Rotating before bounding: a compass model in a field on a star with three arms

Each site has a spin ½ with Pauli matrices X, Y, Z, and a string is a product of these. Enclose the lowest eigenvalue E₀ of
  (a) H = −Z₁Z₂ − Y₁Y₃ − X₁X₄ − Z₁ − Z₂ − Z₃ − Z₄
  (b) H = −3Y₁Y₂ − 3X₁X₃ − 3Z₁Z₄ − 2X₁ − X₂ − X₃ − X₄

Bounds, including intermediate ones, are rounded outwards (lower ones down, upper ones up). Percentages come from the rounded numbers as printed.

(a) A sum Σ aP of mutually anticommuting strings squares to Σ a², so it is at least −√(Σ a²). Splitting the terms into such groups,
  −Z₁Z₂ − Y₁Y₃ − X₁X₄ ≥ −√(1 + 1 + 1) = −√3
  −Z₁ − Z₂ − Z₃ − Z₄ ≥ −4 (term by term)
and E₀ ≥ −4 − √3 ≥ −5.7321.

A unitary U = exp(iθG/2) keeps the spectrum but changes this bound, so G and θ can be chosen to improve it. A string P that anticommutes with G becomes U†PU = cP + i·sPG, where c = cos θ and s = sin θ. G = X₁Y₃ with c = 0.6, s = 0.8 sends
  −Z₁Z₂ → −0.6Z₁Z₂ + 0.8Y₁Z₂Y₃, −Y₁Y₃ → −0.6Y₁Y₃ − 0.8Z₁, −Z₁ → −0.6Z₁ + 0.8Y₁Y₃, −Z₃ → −0.6Z₃ − 0.8X₁X₃
and gives H′ = −0.6Z₁Z₂ + 0.8Y₁Z₂Y₃ + 0.2Y₁Y₃ − 1.4Z₁ − X₁X₄ − Z₂ − 0.6Z₃ − 0.8X₁X₃ − Z₄.
G = X₁Y₄ with c = 0.6, s = −0.8 sends
  −0.6Z₁Z₂ → −0.36Z₁Z₂ − 0.48Y₁Z₂Y₄, 0.8Y₁Z₂Y₃ → 0.48Y₁Z₂Y₃ − 0.64Z₁Z₂Y₃Y₄, 0.2Y₁Y₃ → 0.12Y₁Y₃ − 0.16Z₁Y₃Y₄, −1.4Z₁ → −0.84Z₁ − 1.12Y₁Y₄, −X₁X₄ → −0.6X₁X₄ − 0.8Z₄, −Z₄ → −0.6Z₄ + 0.8X₁X₄
and gives H″ = −0.36Z₁Z₂ − 0.48Y₁Z₂Y₄ + 0.48Y₁Z₂Y₃ − 0.64Z₁Z₂Y₃Y₄ + 0.12Y₁Y₃ − 0.16Z₁Y₃Y₄ − 0.84Z₁ − 1.12Y₁Y₄ + 0.2X₁X₄ − 1.4Z₄ − Z₂ − 0.6Z₃ − 0.8X₁X₃.

Grouping again,
  −0.84Z₁ − 0.8X₁X₃ − 0.48Y₁Z₂Y₄ ≥ −1.256
  −Z₂ ≥ −1
  −0.36Z₁Z₂ + 0.12Y₁Y₃ + 0.2X₁X₄ ≥ −0.429
  −0.6Z₃ + 0.48Y₁Z₂Y₃ − 0.16Z₁Y₃Y₄ ≥ −0.785
  −1.4Z₄ − 1.12Y₁Y₄ − 0.64Z₁Z₂Y₃Y₄ ≥ −1.904
so E₀ ≥ −5.374.

For an upper bound, use the original H and start from the state with Z₁ = Z₂ = Z₃ = Z₄ = 1. Apply U in turn for
  G = Y₁X₃, c₁ = 24/25, s₁ = 7/25
  G = X₁Y₄, c₂ = 24/25, s₂ = −7/25
Only products of the fixed strings have nonzero means in the starting state, so ⟨Z₁Z₂⟩ = ⟨Z₁⟩ = c₁c₂ = 576/625, ⟨Y₁Y₃⟩ = s₁c₂ = 168/625, ⟨X₁X₄⟩ = −s₂ = 7/25, ⟨Z₂⟩ = 1, ⟨Z₃⟩ = c₁ = 24/25, ⟨Z₄⟩ = c₂ = 24/25. This gives ⟨H⟩ = −576/625 − 168/625 − 7/25 − 576/625 − 1 − 24/25 − 24/25 = −5.312.

Hence −5.374 ≤ E₀ ≤ −5.312, a gap of 1.2% of the trial energy's depth below the spectrum's mean (at 0). Numerically (uncertified) E₀ ≈ −5.3166, so the lower bound has 93% of the slack.

(b) Grouping the terms,
  −3Y₁Y₂ − 3X₁X₃ − 3Z₁Z₄ ≥ −√(9 + 9 + 9) = −3√3
  −2X₁ − X₂ − X₃ − X₄ ≥ −5 (term by term)
and E₀ ≥ −5 − 3√3 ≥ −10.1962.

G = Z₁Y₂X₃ with c = 0.6, s = −0.8 sends
  −3Y₁Y₂ → −1.8Y₁Y₂ − 2.4X₁X₃, −3X₁X₃ → −1.8X₁X₃ + 2.4Y₁Y₂, −2X₁ → −1.2X₁ + 1.6Y₁Y₂X₃, −X₂ → −0.6X₂ − 0.8Z₁Z₂X₃
and gives H′ = 0.6Y₁Y₂ − 4.2X₁X₃ − 3Z₁Z₄ − 1.2X₁ + 1.6Y₁Y₂X₃ − 0.6X₂ − 0.8Z₁Z₂X₃ − X₃ − X₄.
G = Y₁X₃Z₄ with c = 0.6, s = −0.8 sends
  −4.2X₁X₃ → −2.52X₁X₃ − 3.36Z₁Z₄, −3Z₁Z₄ → −1.8Z₁Z₄ + 2.4X₁X₃, −1.2X₁ → −0.72X₁ − 0.96Z₁X₃Z₄, −0.8Z₁Z₂X₃ → −0.48Z₁Z₂X₃ + 0.64X₁Z₂Z₄, −X₄ → −0.6X₄ + 0.8Y₁X₃Y₄
and gives H″ = 0.6Y₁Y₂ − 0.12X₁X₃ − 5.16Z₁Z₄ − 0.72X₁ − 0.96Z₁X₃Z₄ + 1.6Y₁Y₂X₃ − 0.6X₂ − 0.48Z₁Z₂X₃ + 0.64X₁Z₂Z₄ − X₃ − 0.6X₄ + 0.8Y₁X₃Y₄.

Grouping again,
  −0.72X₁ + 1.6Y₁Y₂X₃ − 5.16Z₁Z₄ ≥ −5.451
  −0.6X₂ + 0.6Y₁Y₂ ≥ −0.849
  −X₃ ≥ −1
  −0.12X₁X₃ − 0.48Z₁Z₂X₃ + 0.8Y₁X₃Y₄ ≥ −0.941
  −0.6X₄ + 0.64X₁Z₂Z₄ − 0.96Z₁X₃Z₄ ≥ −1.301
so E₀ ≥ −9.542.

For an upper bound, use the original H and take these blocks side by side (unnormalized, with Z = 1 on ↑):
  2|↑↑↑⟩ + |↑↑↓⟩ + 3|↑↓↑⟩ + 2|↑↓↓⟩ + 2|↓↑↑⟩ + 3|↓↑↓⟩ + |↓↓↑⟩ + 2|↓↓↓⟩ on sites 1, 2 and 4, with ⟨X₁⟩ = 7/9, ⟨X₂⟩ = ⟨X₄⟩ = 8/9, ⟨Y₁Y₂⟩ = ⟨Z₁Z₄⟩ = 4/9
  |↑⟩ + |↓⟩ on site 3, with ⟨X₃⟩ = 1
A term's mean is the product of its parts' means in the blocks. This gives ⟨H⟩ = −3·(4/9) − 3·(7/9) − 3·(4/9) − 2·(7/9) − 8/9 − 1 − 8/9 = −28/3 ≤ −9.3333.

Hence −9.542 ≤ E₀ ≤ −9.3333, a gap of 2.2% of the trial energy's depth below the spectrum's mean (at 0). Numerically E₀ ≈ −9.3485, so the lower bound has 93% of the slack.